Consistent marginals for a spin-½ chain with XXZ, ZXX, YIY and ZZ terms

Each site n ∈ ℤ has a spin ½, with Pauli matrices Xₙ, Yₙ, Zₙ, and

H = Σₙ [−XₙXₙ₊₁Zₙ₊₂ − ZₙXₙ₊₁Xₙ₊₂ + 0.5 YₙYₙ₊₂ − 0.5 ZₙZₙ₊₁].

Bound the ground-state energy per site, e, by requiring a cluster's density matrix to look translation invariant.

Gaps and percentages come from the printed, rounded numbers, unless stated otherwise.

On sites 1…5, sharing each term equally among its copies gives

K = −(1/3) (X₁X₂Z₃ + X₂X₃Z₄ + X₃X₄Z₅ + Z₁X₂X₃ + Z₂X₃X₄ + Z₃X₄X₅) + (1/6) (Y₁Y₃ + Y₂Y₄ + Y₃Y₅) − (1/8) (Z₁Z₂ + Z₂Z₃ + Z₃Z₄ + Z₄Z₅),

whose translates add up to H. The sectors of K begin at −1.3171 for even parity of the number of steps down from all spins up and −1.3171 for odd. So e ≥ −1.3171 (bounds are verified and rounded outwards). Averaged over translations, the true state has the same reduced density matrix (marginal) on sites 1…4 and on 2…5, and minimizing ⟨K⟩ under that condition raises the bound to −1.2282. To see what matters, each row below requires one more operator to have the same mean on all its copies in the cluster. Each was picked for its gain and simplicity, from up to 13 tried at that step.

operator | copies' means in the previous optimal density matrix | e ≥ | part of the full gain so far | lost if only this row is dropped (from unrounded values)
XₙXₙ₊₂ | 0.09, 0.32, 0.09 | −1.3051 | 13% | 0.2%
ZₙZₙ₊₁ | 0.77, 0.58, 0.58, 0.77 | −1.2885 | 32% | 37%
YₙYₙ₊₂ | 0.06, 0.33, 0.06 | −1.2632 | 61% | 3%
ZₙYₙ₊₁Yₙ₊₂ | −0.42, −0.54, −0.40 | −1.2568 | 68% | 17%
YₙYₙ₊₁Zₙ₊₂ | −0.44, −0.64, −0.42 | −1.2407 | 86% | 18%
YₙYₙ₊₁Zₙ₊₃ | −0.260, −0.329 | −1.23761 | 89% | 3%

The multipliers of these conditions add terms that cancel between translates. Rounded, they give the certificate

K′ = −0.34 X₁X₂Z₃ − 0.32 X₂X₃Z₄ − 0.34 X₃X₄Z₅ − 0.34 Z₁X₂X₃ − 0.32 Z₂X₃X₄ − 0.34 Z₃X₄X₅ + 0.16 Y₁Y₃ + 0.2 Y₂Y₄ + 0.14 Y₃Y₅ + 0.04 Z₁Z₂ − 0.28 Z₂Z₃ − 0.24 Z₃Z₄ − 0.02 Z₄Z₅ − 0.02 X₁X₃ + 0.02 X₂X₄ + 0.06 Z₁Y₂Y₃ − 0.14 Z₂Y₃Y₄ + 0.08 Z₃Y₄Y₅ − 0.1 Y₂Y₃Z₄ + 0.1 Y₃Y₄Z₅ + 0.08 Y₁Y₂Z₄ − 0.08 Y₂Y₃Z₅.

The sectors of K′ begin at −1.24202 for even parity and −1.24202 for odd. So e ≥ −1.2421. The last row's −1.23761 uses the multipliers before rounding, and the full −1.2282 uses all the conditions, in separate certificates.

Matrix-product states of bond dimension χ give e ≤ −1.127 (χ = 2), −1.186 (χ = 4), −1.188 (χ = 8) and −1.189 (χ = 16 to 32). The best product state found has −0.963, so the correlation energy is about 0.226. The table's three lower bounds impose no condition, equal means for the terms of H, and equal marginals. The gap from the third to −1.189 is given relative to the correlation energy.

cluster | states | no condition | terms of H | marginals | gap | time
1, 2, 3 | 8 | −1.616 | −1.616 | −1.616 | 189% | 0.02 s
1…4 | 16 | −1.510 | −1.5 | −1.5 | 138% | 0.02 s
1…5 | 32 | −1.3171 | −1.288 | −1.2282 | 17% | 0.04 s
1…6 | 64 | −1.281 | −1.231 | −1.212 | 10% | 0.07 s
1…7 | 128 | −1.268 | −1.225 | −1.208 | 8.4% | 0.5 s

Hence −1.208 ≤ e ≤ −1.189. The lower bound comes from the marginals on sites 1…7, by a separate certificate that is not printed. On sites 1…7, operators outside H close 47% of the gap left at −1.225.

uncertified mean | optimum on 5 spins | on 7 | trial state
XₙXₙ₊₁Zₙ₊₂ | 0.475 | 0.462 | 0.444
ZₙXₙ₊₁Xₙ₊₂ | 0.475 | 0.462 | 0.444
YₙYₙ₊₂ | 0.068 | 0.105 | 0.065
ZₙZₙ₊₁ | 0.625 | 0.672 | 0.669
XₙXₙ₊₂ | 0.179 | 0.179 | 0.169
ZₙYₙ₊₁Yₙ₊₂ | −0.458 | −0.465 | −0.436
YₙYₙ₊₁Zₙ₊₂ | −0.458 | −0.465 | −0.436
YₙYₙ₊₁Zₙ₊₃ | −0.260 | −0.357 | −0.299

The optimum has entropy 1.67 bits on sites 1…5 but 1.95 on 1…4, a drop that no translation-invariant state can have. On 1…7 the drop is 0.64 bits.

With coefficient g on O = ZₙZₙ₊₁, equal marginals within sites 1…6 and freshly optimized trial states with χ ≤ 16 give:

g | e ≥ | e ≤ | product state | gap | ⟨O⟩ at the optimum | in the trial state
−0.25 | −1.080 | −1.031 | −0.859 | 28% | 0.363 | 0.584
−0.5 | −1.212 | −1.189 | −0.963 | 10% | 0.653 | 0.669
−0.75 | −1.384 | −1.363 | −1.082 | 7.5% | 0.716 | 0.727
−1 | −1.569 | −1.551 | −1.220 | 5.4% | 0.760 | 0.771
−1.5 | −1.966 | −1.954 | −1.559 | 3.0% | 0.826 | 0.835